A stack of four layers of electrons and holes

Fermions with the Coulomb interaction fill parallel planes, each with density 1/(πr_s²) and a neutralizing background in that plane, with no tunnelling. In Hartree units, we bound the ground-state energy per particle, ε, for d = 0.5, 1 and 2.

Layer | Height z | Charge | r_s | Flavours | Principal masses
1 | 0 | −1 | 1.5 | 4 | 1
2 | d | 1 | 0.8 | 2 | 1
3 | 3d | 1 | 1.5 | 6 | 1
4 | 4d | −1 | 1.5 | 4 | 0.5, 1

Bounds on ε are rounded outwards (lower ones down, upper ones up). Gaps and the trial's gain come from the printed numbers.

A layer with ν flavours has kinetic energy at least t = 1/(ν m r_s²), and its Fermi sea has the exchange energy −8/(3π√ν r_s), with m the masses' geometric mean and exchange reduced by the ellipse. From above, each layer is independently a sea, a polarized sea or a crystal (a polarized determinant of Gaussians on a triangular lattice). Let x be its share of the particles.

Layer | Share x | t | Exchange | Best state | Kinetic | Potential
1 | 64/417 | 0.11111 | −0.283 | sea | 0.1111 | −0.2829
2 | 225/417 | 0.78125 | −0.750 | sea | 0.7813 | −0.7503
3 | 64/417 | 0.07407 | −0.231 | sea | 0.0741 | −0.2310
4 | 64/417 | 0.15713 | −0.281 | sea | 0.1571 | −0.2808
So Σxt = 0.4741 and ε ≤ −0.052.

From below (Onsager, Lieb–Narnhofer), smear each charge of layer i, and its background, over a ball of radius Rᵢ, and let zᵢⱼ be the layers' distances. By Newton's theorem that can only lower repulsion, and leaves attraction alone if Rᵢ + Rⱼ ≤ zᵢⱼ. The smeared energy is positive, once the self-energies 3x/(5R) are added. A sheet's potential is −2πn|z|, so unsmearing the backgrounds costs xᵢ⟨|zᵢⱼ + h − h′| − zᵢⱼ⟩/r_s,j² for each ordered pair of layers, h and h′ being heights in their balls. Within a layer that's 18xR/(35r_s²). For hollow shells 3/5 and 18/35 become 1/2 and 2/3.

d = 0.5 | 1 | 2 | 3 | 4
R | 0.182 | 0.318 | 0.25 | 0.25
R/r_s | 0.12 | 0.40 | 0.17 | 0.17
self-energy | 0.5060 | 1.0181 | 0.3683 | 0.3683
own background | 0.0064 | 0.1379 | 0.0088 | 0.0088
Opposite charges about touch for 1–2 (0.182 + 0.318 ≤ 0.5) and 3–4 (0.25 + 0.25 ≤ 0.5). No two layers' balls overlap. So ε ≥ 0.4741 − 2.2607 − 0.1619, which certifies −1.949.

d = 1 | 1 | 2 | 3 | 4
R | 0.41 | 0.59 | 0.5 | 0.5
R/r_s | 0.27 | 0.74 | 0.33 | 0.33
self-energy | 0.2246 | 0.5487 | 0.1842 | 0.1842
own background | 0.0144 | 0.2558 | 0.0175 | 0.0175
Opposite charges about touch for 1–2 (0.41 + 0.59 ≤ 1) and 3–4 (0.5 + 0.5 ≤ 1). No two layers' balls overlap. So ε ≥ 0.4741 − 1.1417 − 0.3052, which certifies −0.973.

d = 2 | 1 | 2 | 3 | 4
R | 1.17 | 0.83 | 1 | 1
R/r_s | 0.78 | 1.0 | 0.67 | 0.67
self-energy | 0.0787 | 0.3900 | 0.0921 | 0.0921
own background | 0.0410 | 0.3599 | 0.0351 | 0.0351
Opposite charges about touch for 1–2 (1.17 + 0.83 ≤ 2) and 3–4 (1 + 1 ≤ 2). No two layers' balls overlap. So ε ≥ 0.4741 − 0.6529 − 0.4711, which certifies −0.650.

ε ≥ | d = 0.5 | d = 1 | d = 2
equal shells | −1.701 (R = 0.25) | −0.876 (R = 0.5) | −0.708 (R = 0.85)
unequal shells | −1.620 | −0.869 | −0.668
unequal balls | −1.949 | −0.973 | −0.650
best gap/0.526, the trial's gain over Σxt | 298% | 155% | 114%